Bounds on the pair-binding energy of a nine-site piece of the triangular lattice in the attractive Hubbard model

The sites, with one orbital each, lie on a triangular grid:

   1   2
 3   4   5   6
   7       8
     9

The 13 nearest-neighbour bonds are 1–2, 3–4–5–6, 1–3, 1–4, 2–4, 2–5, 3–7, 4–7, 5–8, 6–8 and 7–9. The Hamiltonian is H = −t Σ hᵢⱼ + U Σ nᵢ↑nᵢ↓, where hᵢⱼ = Σσ (c†ᵢσ cⱼσ + h.c.) hops along a bond. Here t = 1 and U = −2, so energies are in units of t.

E(N) is the lowest energy of this finite lattice model with N electrons and any spin. We bound Δ = E(10) + E(8) − 2E(9).

Bounds are rounded outwards (lower ones down, upper ones up). Differences and percentages come from the printed numbers.

The one-electron levels are −3.3479, −1.9659, −1.0370, −0.1387, 0.4654, 1, 1.4449, 1.5420 and 2.0372, so nine free electrons leave an open shell, with one in the orbital at 0.4654. Site by site, the frontier orbital is (0.61, 0.11, −0.02, −0.37, −0.29, 0.20, −0.23, 0.20, 0.50) at 0.4654.

energy | N = 8 | N = 9 | N = 10 | second difference
free electrons | −12.9790 | −12.5136 | −12.0482 | 0.0000
least interaction energy | −8 | −8 | −10 | −2
best determinant found (upper bounds) | −16.840 | −17.173 | −18.015 | −0.509
Lanczos vector (upper bounds) | −17.292 | −17.599 | −18.495 | −0.589

The Lanczos vectors have spins 0, 1/2 and 0. To prove Δ < 0, a lower bound on E(9) must exceed the mean of its neighbours' upper bounds, −17.8935. For each N we minimize ⟨H⟩ over moments for which ⟨A†B⟩ is a positive semidefinite matrix and ⟨A†(Σnᵢ − N)⟩ = 0, averaging over the symmetry (6↔8), and verify the dual solution in interval arithmetic. For N = 9 every multiplet has a member with total Sᶻ = ½, so that is fixed too. Rung 0 draws A and B from 1, cᵢσ, nᵢ, nᵢ↑nᵢ↓, cᵢ↑cᵢ↓ and the spins Sᵢ, and each later rung adds a family, all together with adjoints, spin-rotated images and i ↔ j.

rung | added | most moments | seconds | E(8) ≥ | E(9) ≥ | E(10) ≥ | Δ ≥ | Δ ≤
0 | – | 398 | 0.2 | −20.980 | −20.514 | −22.049 | −7.831 | 5.241
1 | nᵢ↓cᵢ↑ on the 9 sites | 570 | 0.2 | −17.670 | −18.077 | −18.949 | −1.421 | 0.367
2 | c†ⱼ↓cᵢ↑cᵢ↓ on the 13 bonds | 1523 | 2.4 | −17.598 | −17.937 | −18.820 | −1.220 | 0.087
3 | nᵢcⱼ↑ on the 13 bonds | 2960 | 11 | −17.396 | −17.728 | −18.595 | −0.793 | −0.331
4 | c†ᵢσ cⱼσ′ and cᵢσ cⱼσ′ on the 13 bonds | 4117 | 26 | −17.389 | −17.717 | −18.589 | −0.780 | −0.353

Rung 3 is the first to prove Δ < 0, so no chemical potential makes N = 9 the ground state. Moving one electron between two separate copies that hold 9 each lowers their total energy by 0.353 to 0.780. The last brackets on the three energies are 0.097, 0.118 and 0.094 wide, which makes that on Δ 0.427 wide, or 72% of the trial states' |Δ|.

Rung 3 gives these bounds when it is told less about the sector. With only the mean number fixed, it admits an equal mixture of 8 and 10 electrons, so no list of operators could prove Δ < 0.

rung 3 with | E(8) ≥ | E(9) ≥ | E(10) ≥ | Δ ≥ | Δ ≤
no condition on Sᶻ | −17.396 | −18.056 | −18.595 | −0.793 | 0.325
only ⟨Σnᵢ⟩ = N | −17.396 | −18.056 | −18.596 | −0.794 | 0.325

These are some of the last rung's uncertified moments, with the symmetry-averaged trial states' in brackets.

moment | N = 8 | N = 9 | N = 10
⟨n₁⟩ | 0.629 (0.548) | 1.032 (1.008) | 1.485 (1.551)
⟨n₂⟩ | 1.128 (1.180) | 1.097 (1.131) | 1.095 (1.095)
⟨n₃⟩ | 1.103 (1.158) | 1.081 (1.110) | 1.054 (1.043)
⟨n₄⟩ | 0.602 (0.586) | 0.693 (0.678) | 0.801 (0.798)
⟨n₅⟩ | 0.784 (0.753) | 0.918 (0.882) | 0.959 (0.937)
⟨n₆⟩ | 0.765 (0.765) | 0.813 (0.799) | 0.883 (0.862)
⟨n₇⟩ | 0.916 (0.874) | 1.017 (0.991) | 1.072 (1.060)
Σ⟨nᵢ↑nᵢ↓⟩ | 2.518 (2.454) | 2.913 (2.804) | 3.597 (3.522)

Around other electron numbers, rung 2 gives:

N | E(N) ≥ | E(N) ≤ | Δ ≥ | trial Δ | Δ ≤
5 | −13.464 | −13.301 | – | – | –
6 | −15.423 | −15.230 | 0.769 | 1.183 | 1.569
7 | −16.227 | −15.976 | −1.069 | −0.570 | −0.068
8 | −17.598 | −17.292 | 0.420 | 1.009 | 1.621
9 | −17.937 | −17.599 | −1.220 | −0.589 | 0.087
10 | −18.820 | −18.495 | 0.267 | 1.127 | 1.777
11 | −18.786 | −18.264 | −1.685 | −1.072 | −0.028
12 | −19.393 | −19.105 | 0.308 | 1.176 | 1.752
13 | −19.116 | −18.770 | – | – | –